The saturation field of the extended Hubbard model on the triangular lattice

Spin-½ electrons move on an infinite two-dimensional lattice. The bond vectors, in the lattice basis, are (1,0), (0,1), (1,1). Each site has six bonds.

  H = Σ_bonds [−t T_ij + V n_i n_j] + Σ_sites U d_i,

with T_ij = Σ_σ (c†_iσ c_jσ + h.c.), n_i = n_i↑ + n_i↓ and d_i = n_i↑ n_i↓. Here t = 1, V = 1 and U = 4. There is n = 1 electron per site. A field adds −ω times the total Sᶻ. What is the least ω = ω_c at which the state with all spins up is a ground state?

Bounds are rounded outwards (lower ones down, upper ones up), and Lanczos's values of Δ up; a tiny safety margin can shift even round values. Percentages come from the printed bounds.

A lower bound on ω_c. The polarized state cannot hop, and is an eigenstate of H with energy 3 per site. If one flipped spin changes H by Δ, a dilute gas of them wins for ω < −Δ. Apply S⁻_i, summed over the cells R with phase exp(ik·R) at k = (0, π). Lanczos's recursion from this state has the diagonal elements 0, 3, 3.6, 4011/965, ≈3.8991 and squared couplings 16, 20, 15.44, ≈16.951. Numbers marked ≈ are rounded from exact fractions, which the later steps use. Two vectors give Δ = 1.5 − √(2.25 + 16) ≤ −2.7720, and further ones −3.8460, −4.1882 and −4.3241.
A larger basis has every configuration, up to translation, that H reaches in a few steps from a flip within one site. With 127 of them, the lowest Δ is about 0.000 at k = (0, 0), −2.473 at (0, π/2), −4.422 at (0, π), −1.307 at (π/3, −π/3), −3.501 at (2π/3, −2π/3), −5.241 at (2π/3, 2π/3) and −4.708 at (π, π/2). At k = (2π/3, 2π/3) the proved bounds are:
steps | configurations | ω_c is at least
1 | 7 | 3.6829
2 | 19 | 4.7340
3 | 37 | 5.0488
4 | 61 | 5.1663
6 | 127 | 5.2405
9 | 271 | 5.2614
12 | 469 | 5.2645
The flip can also fall apart. A hole at k = (2π/3, 2π/3) changes H by at most −8.9999, and a distant down electron at k = (0, 0) by at most 4.0000, so ω_c ≥ 4.9999, which is no better.

An upper bound. Spread the terms of one cell of H − ωSᶻ − μ Σ n_i over equivalent places in a cluster operator h. The whole is then a positive sum of symmetric copies of h, so if all spins up is lowest in each, it is an exact ground state. The table has the least ω for which this was proved, with each type of term's total shared equally and with the shares optimized. Sites are named by position, so 10 is the site at (1,0).
row | sites | bonds | equal weights | optimized | excess over 5.2645 | seconds
(a) | 00 01 | 1 | 13.042 | 13.042 | 148% | <0.1
(b) | 00 01 11 | 3 | 8.353 | 8.353 | 59% | <0.1
(c) | 00 01 10 11 | 5 | 8.445 | 7.575 | 44% | 0.1
(d) | 00 01 02 11 12 | 7 | 9.183 | 7.111 | 35% | 0.4
(e) | 00 01 02 11 12 22 | 9 | 8.739 | 6.844 | 30% | 0.6
(f) | 00 01 10 11 12 21 | 9 | 10.275 | 6.798 | 29% | 0.8
(g) | 00 01 10 11 12 21 22 | 12 | 10.288 | 6.569 | 25% | 2

Row (a), with sites numbered from 1 as listed, has bonds 12. At ω = 13.05 and μ = 5.483, take
  h = −3 T_12 + 4(d_1 + d_2)/2 + 3 n_1 n_2 − 5.483(n_1 + n_2)/2 − 13.05(Sᶻ_1 + Sᶻ_2)/2.
All spins up has −9.008. With Sᶻ lower by ½, 1, 3/2, … the lowest levels exceed that by about 0.004, 0.004, 6.53, 13.05. So ω_c ≤ 13.05. The table's 13.042 has a separate certificate, not shown, with less rounded coefficients.

Row (b) has bonds 12 13 23. At ω = 8.36 and μ = 5.157, take
  h = −3(T_12 + T_13 + T_23)/3 + 4(d_1 + d_2 + d_3)/3 + 3(n_1 n_2 + n_1 n_3 + n_2 n_3)/3 − 5.157(n_1 + n_2 + n_3)/3 − 8.36(Sᶻ_1 + Sᶻ_2 + Sᶻ_3)/3.
All spins up has −6.337. The levels exceed that by about 0.11, 0.003, 0.006, 2.79, 5.69, 8.36. So ω_c ≤ 8.36. The table's 8.353 has a separate certificate.

Row (e) has bonds 12 14 23 24 25 35 45 46 56. At ω = 6.85 and μ = 6.706, take
  h = −1.695(T_12 + T_14 + T_23 + T_35 + T_46 + T_56)/6 − 1.305(T_24 + T_25 + T_45)/3 + 0.43(d_1 + d_3 + d_6)/3 + 3.57(d_2 + d_4 + d_5)/3 + 1.281(n_1 n_2 + n_1 n_4 + n_2 n_3 + n_3 n_5 + n_4 n_6 + n_5 n_6)/6 + 1.719(n_2 n_4 + n_2 n_5 + n_4 n_5)/3 − 1.168(n_1 + n_3 + n_6)/3 − 5.538(n_2 + n_4 + n_5)/3 − 1.897(Sᶻ_1 + Sᶻ_3 + Sᶻ_6)/3 − 4.953(Sᶻ_2 + Sᶻ_4 + Sᶻ_5)/3.
All spins up has −7.131. The levels exceed that by about 0.09, 0.001, 0.04, 0.13, 0.43, 0.74, 1.34, 2.08, 2.76, 3.99, 5.74, 6.85. So ω_c ≤ 6.85. The table's 6.844 has a separate certificate.

Row (f) has bonds 12 13 14 24 25 34 36 45 46. At ω = 6.8 and μ = 6.898, take
  h = −0.546(T_12 + T_13)/2 − 0.546 T_14 − (T_24 + T_34)/2 − 0.454(T_25 + T_36)/2 − 0.454(T_45 + T_46)/2 + 0.449 d_1 + 0.748(d_2 + d_3)/2 + 2.487 d_4 + 0.316(d_5 + d_6)/2 − 0.188(n_1 n_2 + n_1 n_3)/2 + 0.627 n_1 n_4 + 1.249(n_2 n_4 + n_3 n_4)/2 − 0.214(n_2 n_5 + n_3 n_6)/2 + 1.526(n_4 n_5 + n_4 n_6)/2 − 0.458 n_1 − 0.853(n_2 + n_3)/2 − 4.211 n_4 − 1.376(n_5 + n_6)/2 − 1.234 Sᶻ_1 − 2.271(Sᶻ_2 + Sᶻ_3)/2 − 2.265 Sᶻ_4 − 1.03(Sᶻ_5 + Sᶻ_6)/2.
All spins up has −7.298. The levels exceed that by about 0.04, 0.0002, 0.004, 0.04, 0.25, 0.41, 1.02, 1.63, 2.43, 3.41, 5.62, 6.80. So ω_c ≤ 6.8. The table's 6.798 has a separate certificate.

Row (g) is best, and equal weights reach only 8.353. Result: 5.2645 ≤ ω_c ≤ 6.569. So no larger complex can lie more than 1.3045 per flip below the best of the trial states. The upper bound comes from row (g), by a separate certificate that is not shown.